Particular solutions in a convex pentagon

The vertices are A(0, 0), B(3, 0), C(4, 3), D(3, 4) and E(0, 2), anticlockwise. Enclose the lowest eigenvalues of the continuum −∇² with hard walls.

Bounds are rounded outwards (lower ones down, upper ones up), and the relative error ε is rounded up.

In polar coordinates about a corner, with θ = 0 on the next side and continuous across the polygon, write [ν] = J_ν(1.38r) sin νθ. If ν is a multiple of 180°/angle, this vanishes on both adjacent sides. The sum u of the terms below solves −∇²u = 1.38²u exactly, and is fitted to be small on the walls. Every fit starts from an accurate finite-element estimate of the level.

corner | angle | terms | r, θ at (2, 1.6) | value there
A | 90° | −1.14[2] − 2.61[4] | 2.561, 38.7° | −0.7395
B | 108.43° | 1.82[1.660] − 1.86[3.320] + 0.51[4.980] | 1.887, 50.4° | 0.8422
C | 116.57° | 1.02[1.544] − 2.69[3.088] + 0.81[4.633] | 2.441, 80.0° | 1.2329
D | 101.31° | 1.09[1.777] − 5.55[3.553] + 2.26[5.330] | 2.600, 33.7° | −1.0492
E | 123.69° | 1.95[1.455] + 0.7[2.911] − 0.49[4.366] − 2.4[5.821] | 2.040, 78.7° | 0.7192

side | u at its midpoint, corner by corner | proved bound on its size along the side
AB | 0.8952 − 1.7447 + 0.8430 = −0.0065 | 0.0073
BC | −1.0080 + 1.7825 − 0.7674 = 0.0071 | 0.0076
CD | 0.3549 − 0.3651 + 0.0146 = 0.0044 | 0.0092
DE | 0.7484 − 0.4297 − 0.3182 = 0.0005 | 0.012
EA | 0.8872 − 0.2910 − 0.5934 = 0.0028 | 0.0033

On the disc of radius 1.4 about (2, 1.6), the angular mean of u is 1.006 J₀(1.38r), whose square integrates to 1.006²π×1.4²(J₀² + J₁²), with J₀ = 0.263 and J₁ = 0.580 at the rim. So ‖u‖ ≥ 1.58. Then ε = (wall maximum)√area/‖u‖ ≤ 0.012√11/1.58 ≤ 0.026, and Moler–Payne puts a level between 1.38²/(1 ± ε), in [1.856, 1.956]. It is λ₁, since finite elements prove λ₂ ≥ 3.81. Longer sums, with the wavenumber refitted, give:

terms | relative error ε | lower | upper | time
16 | 0.015 | 1.878 | 1.937 | 0.1 s
24 | 0.00084 | 1.9054 | 1.9087 | 0.1 s
32 | 4.7×10⁻⁶ | 1.907067 | 1.907086 | 0.2 s
40 | 4.2×10⁻⁷ | 1.9070755 | 1.9070772 | 0.2 s

With one corner left out and all 32 terms placed at the others, ε is 0.013 without E (ν = 1.455), 0.0063 without B (ν = 1.660), 0.0049 without C (ν = 1.544), 0.0013 without D (ν = 1.777) and 0.00019 without A (ν = 2).

Higher levels are enclosed in the same way, and numbered by finite-element bounds on their neighbours.

level | the one before ≤ | the next ≥ | ε, 40 terms | enclosure
2 | 1.91 | 5.37 | 1.9×10⁻⁶ | 3.847725 to 3.847741
3 | 3.85 | 6.53 | 4.3×10⁻⁶ | 5.429323 to 5.429370
4 | 5.43 | 8.55 | 1.9×10⁻⁵ | 6.61631 to 6.61657